Ising model on the triangular lattice, with J₁, J₂, J₄, J₅, J₆ and h

The infinite triangular lattice consists of the integer points (x, y), with metric R² = x² + xy + y². Each site has a spin σ = ±1, and H = Σ J σᵢσⱼ − Σ h σᵢ, counting each pair once, with couplings labelled by symmetry class.

class | R² | example | pairs per site
1 | 1 | (0,0) to (1,0) | 3
2 | 3 | (0,0) to (1,1) | 3
4 | 7 | (0,0) to (2,1) | 6
5 | 9 | (0,0) to (3,0) | 3
6 | 12 | (0,0) to (2,2) | 3

Bound the ground-state energy per site, E₀, for (J₁, J₂, J₄, J₅, J₆, h) = (−5, 3, 1, 1, 1, 7), (5, −1, −1, 1, −1, 6) and (20, 6, 1, 1, 3, 27).

With spatial averages M = ⟨σ⟩ and C = ⟨σᵢσⱼ⟩, the energy per site is E = 3J₁C₁ + 3J₂C₂ + 6J₄C₄ + 3J₅C₅ + 3J₆C₆ − hM. An inequality that holds in every state of a small cluster can be averaged over all the cluster's symmetry images. That makes it a linear constraint on these moments in any configuration, periodic or not. Below, a, b, c, … are the values on a cluster's sites, in order, and brackets give the classes of their pairs. Each step adds a constraint that the last optimum violates, and minimizes E again. The steps were picked from a wider search, with the final certificate known.

For (−5, 3, 1, 1, 1, 7), E = −7M − 15C₁ + 9C₂ + 6C₄ + 3C₅ + 3C₆. Term by term, E ≥ −43 at the moments (M, C₁, C₂, C₄, C₅, C₆) = (1, 1, −1, −1, −1, −1).
On the pair a (0,0), b (1,1) [in class 2], L₁ = ⟨(1−a)(1−b)⟩ = 1 − 2M + C₂ ≥ 0. It was −2 at the last optimum; now linear programming gives E ≥ −36 at (0, 1, −1, −1, −1, −1).
On the triangle a (0,0), b (1,0), c (1,1) [ab, bc in class 1; ac in 2], ⟨(a−b+c)²⟩ = 3 − 4C₁ + 2C₂ ≥ 1, as the sum is odd, so L₂ = 1 − 2C₁ + C₂ ≥ 0. It was −2; now E ≥ −25 at (1, 1, 1, −1, −1, −1).
On (0,0), (2,2) [in class 6], L₃ = ⟨(1−a)(1−b)⟩ = 1 − 2M + C₆ ≥ 0. It was −2; now E ≥ −21 at (0, 0, −1, −1, −1, −1).
On (3,0), (0,1), (1,3) [all pairs in class 4], (a+b+c)² ≥ 1 gives L₄ = 1 + 3C₄ ≥ 0. It was −2; now E ≥ −17 at (0, 0, −1, −1/3, −1, −1).
On (0,0), (3,0), (0,3) [all pairs in class 5], (a+b+c)² ≥ 1 gives L₅ = 1 + 3C₅ ≥ 0. It was −2; now E ≥ −15 at (0, 0, −1, −1/3, −1/3, −1).
On (2,−2), (−2,0), (0,2) [all pairs in class 6], (a+b+c)² ≥ 1 gives L₆ = 1 + 3C₆ ≥ 0. It was −2; now E ≥ −43/3 at (1/3, 1/3, −1/3, −1/3, −1/3, −1/3).
On the centred triangle a (1,−1), b (−1,0), c (0,0), d (0,1) [ac, bc, cd in 1; ab, ad, bd in 2], ⟨(a+b−c+d−1)²⟩ = 5 − 4M − 6C₁ + 6C₂ ≥ 1, so L₇ = 2 − 2M − 3C₁ + 3C₂ ≥ 0. It was −2/3; now E ≥ −41/3 at (1/3, 5/9, 1/9, −1/3, −1/3, −1/3).
On the regular hexagon a (2,−1), b (0,0), c (3,0), d (−1,2), e (2,2), f (0,3) [ab, ac, bd, ce, df, ef in 2; ad, ae, bc, bf, cf, de in 5; af, be, cd in 6], ⟨(a+b+c+d+e+f−1)²⟩ = 7 − 12M + 12C₂ + 12C₅ + 6C₆ ≥ 1, so L₈ = 1 − 2M + 2C₂ + 2C₅ + C₆ ≥ 0. It was −4/9; now E ≥ −27/2 at (1/2, 2/3, 1/3, −1/3, −1/3, 0).
On (0,0), (1,0), (2,0) [ab, bc in 1; ac in a further class 3, with R² = 4], (a−b+c)² ≥ 1 gives 1 − 2C₁ + C₃ ≥ 0. On a (1,−1), b (−2,0), c (0,0), d (0,1) [ac, cd in 1; ad in 2; bc in 3; ab, bd in 4], ⟨(a+b−c+d−1)²⟩ = 5 − 4M − 4C₁ + 2C₂ + 4C₄ − 2C₃ ≥ 1, so 2 − 2M − 2C₁ + C₂ + 2C₄ − C₃ ≥ 0. Adding these two cancels C₃ and leaves L₉ = 3 − 2M − 4C₁ + C₂ + 2C₄ ≥ 0. It was −1; now E ≥ −61/5 at (1/5, 7/15, −1/15, −1/3, −1/15, −1/3).
The certificate is E + 61/5 = (18/5)L₂ + (4/5)L₄ + (1/2)L₆ + (1/5)L₇ + (3/2)L₈ + (9/5)L₉, in which no term is negative. From above, a search of periodic cells suggests σ = −1 only where y ≡ 0, 1 mod 5 (5-site cell). Per cell 4 of 15, 8 of 15, 20 of 30, 8 of 15 and 10 of 15 pairs are antiparallel, which matches the optimum, so E₀ = −61/5.
Relative to the ordering energy (a uniformly random configuration’s energy minus this one’s), 61/5, the gap went 252%, 195%, 105%, 72%, 39%, 23%, 17%, 12%, 11%, 0, and dropping one constraint reopens it to 23% (L₂), 13% (L₄), 6.6% (L₆), 1.1% (L₇), 6.6% (L₈) or 11% (L₉). For general couplings the multipliers are (6J₂ + 21J₅ − 12J₁ − 9h)/10 on L₂, (2J₁ + 4J₂ + 10J₄ − J₅ − h)/5 on L₄, (2J₆ − J₅)/2 on L₆, (3J₁ + 6J₂ − 9J₅ + h)/5 on L₇, 3J₅/2 on L₈ and (3J₅ + 3h − 6J₁ − 12J₂)/10 on L₉. Varying h alone, the proof holds for 6 ≤ h ≤ 11.

For (5, −1, −1, 1, −1, 6), E = −6M + 15C₁ − 3C₂ − 6C₄ + 3C₅ − 3C₆. With L₁ to L₉, E ≥ −34 at (1, −1, 1, 1, −1/3, 1).
On (0,0), (3,0) [in class 5], L₁₀ = ⟨(1−a)(1−b)⟩ = 1 − 2M + C₅ ≥ 0. It was −4/3; now E ≥ −30 at (1, −1, 1, 1, 1, 1).
On a (−1,−1), b (0,0), c (1,0), d (0,1) [bc, bd, cd in 1; ab in 2; ac, ad in 4], ⟨(b+c+d−a−1)²⟩ = 5 − 4M + 6C₁ − 2C₂ − 4C₄ ≥ 1, so L₁₁ = 2 − 2M + 3C₁ − C₂ − 2C₄ ≥ 0. It was −6; now E ≥ −16 at (1/9, −1, −5/9, −1/3, −1/3, 1).
On a (0,0), b (1,0), c (2,0), d (0,1), e (1,1), f (2,2) [ab, ad, bc, bd, be, ce, de in 1; ae, cd, ef in 2; ac, cf in 3; bf, df in 4; af in 6], ⟨(a+b+c+d+e−f−1)²⟩ = 7 − 8M + 14C₁ + 2C₂ − 4C₄ − 2C₆ ≥ 1, so L₁₂ = 3 − 4M + 7C₁ + C₂ − 2C₄ − C₆ ≥ 0. It was −16/3, but (−1, −1, 1, 0, −1/3, 1) still reaches −16.
On a (2,−1), b (0,0), c (3,0), d (2,2), e (0,3) [ab, ac, cd, de in 2; ad, bc, be, ce in 5; ae, bd in 6], ⟨(b+c+e−a−d)²⟩ = 5 − 8C₂ + 8C₅ − 4C₆ ≥ 1, so L₁₃ = 1 − 2C₂ + 2C₅ − C₆ ≥ 0. It was −8/3; now E ≥ −12 at (−1, −1, 1, 0, 1, 1).
On a (0,−1), b (1,−1), c (0,0), d (1,0), e (2,0), f (1,1), g (2,1), k (−1,2), add these lines, whose means follow the arrows:
  2k − 2(b + c + d + e + f) → −8M
  3(bc + ef) + 2(ac + bd + cd + de + df + fg) + ab + eg → 20C₁
  2be − 2(ck + fk) → −2C₂
  −(ae + bg) − 2(af + bk + cg + ek) → −10C₄
  −2ag → −2C₆
  bf + ce − 2dk → 0, in class 3
Over 2⁸ states the least sum is −10, so L₁₄ = 5 − 4M + 10C₁ − C₂ − 5C₄ − C₆ ≥ 0. It was −3; now E ≥ −124/13 at (−1, −1, −1/13, −11/39, −1/3, 19/39).
On a (0,0), b (1,0), c (2,0), d (0,1), e (1,1), f (2,1), g (0,2), k (1,2), l (2,2), add:
  −4(b + c + d + f + g + k) − 8e → −32M
  10(bd + fk) + 9(ab + ad + fl + kl) + 8(be + ce + de + ef + eg + ek) + 4(bc + cf + dg + gk) → 120C₁
  4(bg + cd + ck + fg) − 2(bf + dk) → 12C₂
  −9(af + ak + bl + dl) → −36C₄
  −12al → −12C₆
  4cg − 2(bk + df) → 0, in class 3
Over 2⁹ states the least sum is −44, so L₁₅ = 11 − 8M + 30C₁ + 3C₂ − 9C₄ − 3C₆ ≥ 0. It was −132/13; now E ≥ −33/4 at (1/4, −4/9, 5/6, −1/3, 19/36, 7/18).
The certificate is E + 33/4 = (3/8)L₁₁ + (3/8)L₁₂ + (3/2)L₁₃ + (9/16)L₁₄ + (3/16)L₁₅. Take σ = −1 only at (0,0), (3,0), (1,1), (0,2), (2,2), (2,3), with periods (4,0), (0,4) (16-site 4×4 cell). Per cell 30 of 48, 18 of 48, 36 of 96, 30 of 48 and 24 of 48 pairs are antiparallel, and the moments are (1/4, −1/4, 1/4, 1/4, −1/4, 0), so E₀ = −33/4.
Relative to the ordering energy, 33/4, the gap went 312%, 264%, 94%, 94%, 45%, 16%, 0, and dropping one constraint reopens it to 1.1% (L₁₁), 6.1% (L₁₂), 45% (L₁₃), 5.2% (L₁₄) or 16% (L₁₅). The simpler choice of σ = −1 only where x − y ≡ 0 mod 3 (3-site √3×√3 cell) has moments (1/3, −1/3, 1, −1/3, 1, 1), so the certificate's nonzero term is L₁₅ = 4/3, and it lies (3/16)·(4/3) = 1/4 above the lower bound.

For (20, 6, 1, 1, 3, 27), E = −27M + 60C₁ + 18C₂ + 6C₄ + 3C₅ + 9C₆. With L₁ to L₁₅, E ≥ −45 at (0, −2/5, −1, −1/3, 2/3, −1/3).
On a (2,−2), b (−2,0), c (1,0), d (0,1), e (0,2) [cd, de in 1; ac, ce in 2; ad, bd in 4; bc in 5; ab, ae, be in 6], ⟨(a+b+c+d+e)²⟩ = 5 + 4C₁ + 4C₂ + 4C₄ + 2C₅ + 6C₆ ≥ 1, so L₁₆ = 2 + 2C₁ + 2C₂ + 2C₄ + C₅ + 3C₆ ≥ 0. It was −9/5; now E ≥ −2061/55 at (3/55, −59/165, −49/55, −1/3, 1, 3/55).
On a (3,−2), b (−1,0), c (0,0), d (1,1), e (1,2) [bc, de in 1; cd in 2; ac, ad, bd, ce in 4; ab, ae, be in 6], ⟨(a+b+c+d+e)²⟩ = 5 + 4C₁ + 2C₂ + 8C₄ + 6C₆ ≥ 1, so L₁₇ = 2 + 2C₁ + C₂ + 4C₄ + 3C₆ ≥ 0. It was −128/165; now E ≥ −36 at (0, −1/3, −1, −1/3, 1/3, 1/3).
On a (2,−1), b (0,0), c (1,0), d (−2,1), e (1,1), f (0,3), add:
  −(a + b + c + d + e + f) → −6M
  ac + bc + ce → 3C₁
  ab + ae + bd + be + ef → 5C₂
  cd + cf → 2C₄
  bf + de → 2C₅
  ad + af + df → 3C₆
Over 2⁶ states the least sum is −3, so L₁₈ = 3 − 6M + 3C₁ + 5C₂ + 2C₄ + 2C₅ + 3C₆ ≥ 0. It was −2; now E ≥ −2317/71 at (3/71, −25/71, −163/213, −1/3, 1, 19/71).
On the sites of L₁₅, add:
  −(b + c + d + f + g + k) − 2e → −8M
  3(ce + eg) + 2(be + de + ef + ek) + bc + bd + cf + dg + fk + gk → 20C₁
  bf + bg + cd + ck + dk + fg − (ae + el) → 4C₂
  al → C₆
  2cg + bk + df − (ac + ag + cl + gl) → 0, in class 3
Over 2⁹ states the least sum is −7, so L₁₉ = 7 − 8M + 20C₁ + 4C₂ + C₆ ≥ 0. It was −676/213; now E ≥ −1689/67 at (−253/603, −23/67, −1, −1/3, −35/201, 307/603).
On the sites of L₁₅, add:
  3(ab + ad + bd + be + de + ef + ek + fk + fl + kl) + 2(ce + eg) → 34C₁
  3(bf + dk) + ae + el → 8C₂
  3(af + ak + bl + dl) → 12C₄
  5al → 5C₆
  3(bk + df) + 2cg − 2(ac + ag + cl + gl) → 0, in class 3
Over 2⁹ states the least sum is −13, so L₂₀ = 13 + 34C₁ + 8C₂ + 12C₄ + 5C₆ ≥ 0. It was −4900/603; now E ≥ −465/19 at (13/133, −41/133, 9/133, −16/133, −41/133, −43/133).
On a cluster of 9 sites, optimized weights (not listed), checked on all 2⁹ states, give L₂₁ = 19 − 30M + 11C₁ + 18C₂ + 14C₄ + 18C₅ + 22C₆ ≥ 0. It was −60/133; now E ≥ −8097/331 at (31/331, −101/331, 15/331, −37/331, −89/331, −109/331).
The certificate is E + 8097/331 = (824/1655)L₁₆ + (701/3310)L₁₇ + (677/662)L₁₈ + (3327/1324)L₁₉ + (969/6620)L₂₀ + (42/1655)L₂₁. Take σ = −1 only where 3x − y ≡ 0, 1, 3, 6 mod 8 (8-site cell). Per cell 16 of 24, 12 of 24, 24 of 48, 16 of 24 and 16 of 24 pairs are antiparallel, and the moments are (0, −1/3, 0, 0, −1/3, −1/3), so −8097/331 ≤ E₀ ≤ −24. The gap, (701/3310)·(1/3) + (677/662)·(1/3) + (42/1655)·2 = 153/331, comes from L₁₇ = 1/3, L₁₈ = 1/3 and L₂₁ = 2. The search did not close it.
Relative to the ordering energy, 24, the gap went 88%, 56%, 50%, 36%, 5.0%, 2.0%, 1.9%, and dropping one constraint widens it to 2.0% (L₁₇), 8.9% (L₁₈), 22% (L₁₉), 5.0% (L₂₀) or 2.0% (L₂₁). Dropping another loses only 0.017% (L₁₆) of that energy. The simpler choice of σ = −1 only where x − y ≡ 0, 2, 4 mod 7 (7-site cell) has moments (1/7, −1/3, 5/21, −1/7, −1/3, −1/7), so the certificate's nonzero terms are L₁₆ = 16/21, L₁₇ = 4/7, L₁₈ = 20/21, L₂₀ = 8/7 and L₂₁ = 88/21, and it lies (824/1655)·(16/21) + (701/3310)·(4/7) + (677/662)·(20/21) + (969/6620)·(8/7) + (42/1655)·(88/21) = 4050/2317 above the lower bound.

The searches whose results were kept took 2 s.